¹⁷O in the p1/2–s1/2–d5/2 shell model with a surface delta force, spin 5/2

¹⁷O is modelled as two protons and three neutrons outside an inert ¹²C core, in the finite basis of the orbits 0p1/2, 1s1/2 and 0d5/2 at ε = 0, 3.1 and 3.9 MeV. They interact only through the surface delta force −4πA δ(Ω₁₂), with all radial integrals set to 1 and A = 1.2 MeV for pairs of isospin 0 and 0.8 MeV for isospin 1. Bound E, the lowest of the 164 levels with spin I = 5/2 and either parity.

After allowing for any numerical error, bounds are rounded outwards (lower ones down, upper ones up). Gaps come from the printed numbers, and each set of other percentages is rounded to sum to 100%, counting any unlisted rest.

Diagonal elements of the interaction V, in MeV:
p1/2–p1/2, J = 0, 1: −0.80, −1.20
p1/2–s1/2, J = 0, 1: −2.40, −1.60 (T = 0) and 0, −0.53 (T = 1)
p1/2–d5/2, J = 2, 3: −2.40, −1.37 (T = 0) and 0, −0.69 (T = 1)
s1/2–s1/2, J = 0, 1: −0.80, −1.20
s1/2–d5/2, J = 2, 3: −0.96, −2.40 (T = 0) and −0.96, 0 (T = 1)
d5/2–d5/2, J = 0…5: −2.40, −1.95, −0.55, −1.10, −0.23, −1.71
Between J = 0 pairs in p1/2, s1/2, d5/2, V ≈ [−0.80, −0.80, −1.39; −0.80, −0.80, −1.39; −1.39, −1.39, −2.40].

Average over all determinants of protons (p1/2)², neutrons (p1/2)² (s1/2)¹. Pair counts times means of the unrounded V, isospin 0 then 1, are 3·(−1.200) + 3·(−0.800) for p1/2–p1/2 and 1·(−1.800) + 3·(−0.400) for p1/2–s1/2. With Σε = 3.1, this centroid, taken without regard to spin, is −5.90.

H is the sum over 10 pairs of V + (ε₁ + ε₂)/4, whose lowest eigenvalues, with their (J, T), are at least −2.703 (0⁺, 1), −2.272 (1⁺, 0), −1.661 (3⁺, 0) and −1.626 (0⁻, 0). So E ≥ 10·(−2.703) ≥ −27.03. By Sasaki's bound one pair state holds at most (5 − 1)/2 = 2 pairs, so filling the multiplets gives E ≥ 6·(−2.703) + 4·(−2.272) ≥ −25.31.

Minimizing ⟨H⟩ over two-body density matrices that obey necessary conditions gives a lower bound. Coupled to good angular momentum, the matrix has 30 entries, with ⟨I²⟩ = 35/4 (which fixes the spin only on average) and ⟨T²⟩ ≥ 3/4. D, Q and G require ⟨O†O⟩ ≥ 0 for O = aa, a†a† and a†a, and T1 and T2 require ⟨O†O + OO†⟩ ≥ 0 for a†a†a† and a†a†a, in blocks labelled by the rank, parity and isospin of O. Where a row's optimum clearly violates a block not yet imposed, one is named.
conditions | blocks, largest size | E ≥ | gap | violated eigenvalue | time
D | 16, 3 | −19.34 | 305% | G(1⁺, 0): −1.3 | 20 ms
DQ | 32, 3 | −19.34 | 305% | G(1⁺, 0): −1.3 | 30 ms
DG | 36, 3 | −9.95 | 70% | T2(1/2⁻, 1/2): −0.14 | 30 ms
DQG | 52, 3 | −9.95 | 70% | T2(1/2⁻, 1/2): −0.14 | 40 ms
+T1 | 75, 8 | −9.95 | 70% | T2(1/2⁻, 1/2): −0.14 | 50 ms
+T2 | 102, 24 | −8.67 | 38% | – | 0.2 s
From above, diagonalization in the better parity sector (269 states, 30 ms) gives −7.16. So −8.67 ≤ E ≤ −7.16 MeV, with the lower bound from the +T2 row, whose own certificate isn't printed. Gaps to that upper bound are shares of 4.00 MeV, the depth of V's lowest eigenvalue.

In the trial state, the DQG certificate's squares make up its gap of 2.79 MeV (G 70%, D 30%). Of its 20 G blocks, these matter most. Listed, from unrounded values, are the lowest eigenvalue at the DQ optimum, the MeV lost if the block is dropped, its squares' value in the trial state, and the main transitions in its leading square.
block | eigenvalue | loss | value | transitions
(1⁺, 0) | −1.28 | 1.7 | 0.51 | 65% d5/2→d5/2, 35% p1/2→p1/2
(1⁻, 0) | −0.65 | 0.80 | 0.26 | 72% s1/2→p1/2, 28% p1/2→s1/2
(3⁻, 0) | −0.34 | 0.70 | 0.37 | 80% d5/2→p1/2, 20% p1/2→d5/2
(2⁻, 0) | −0.34 | 0.55 | 0.13 | 94% d5/2→p1/2, 6% p1/2→d5/2
(1⁺, 1) | −0.14 | 0.44 | 0.53 | 46% d5/2→d5/2, 29% p1/2→p1/2, 25% s1/2→s1/2
(0⁻, 0) | −0.65 | 0.13 | 0.01 | 96% s1/2→p1/2, 4% p1/2→s1/2
(0⁻, 1) | 0.01 | 0.042 | 0.09 | 75% s1/2→p1/2, 25% p1/2→s1/2
(0⁺, 1) | −0.19 | 0.0097 | 0.06 | 88% d5/2→d5/2, 11% s1/2→s1/2

The orbits' occupations (uncertified), and the number of pairs in the fullest J = 0 isotriplet:
optimum | p1/2 | s1/2 | d5/2 | pairs
DQ | 1.71 | 1.11 | 2.18 | 6.00
DQG | 2.24 | 1.00 | 1.76 | 2.18
+T1 | 2.24 | 1.00 | 1.76 | 2.18
+T2 | 2.89 | 0.59 | 1.52 | 2.36
diagonalization | 3.29 | 0.27 | 1.44 | 2.49

The lowest level of each of these spins, with the same H, has these two lower bounds and upper bound:
I | DQG | +T2 | E ≤
1/2 | −10.91 | −9.90 | −7.95
3/2 | −10.55 | −9.46 | −4.65
5/2 | −9.95 | −8.67 | −7.16
7/2 | −9.04 | −7.53 | −4.58
9/2 | −7.77 | −5.99 | −3.52
11/2 | −5.99 | −4.02 | −2.35
13/2 | −3.55 | −1.58 | 0.94
These figures can't order I = 3/2 or 5/2 against I = 1/2. Above the I = 1/2 level, I = 7/2 lies at 0.42 to 5.32, I = 9/2 lies at 1.96 to 6.38 and I = 11/2 lies at 3.93 to 7.55 MeV, and I = 13/2 lies above it too.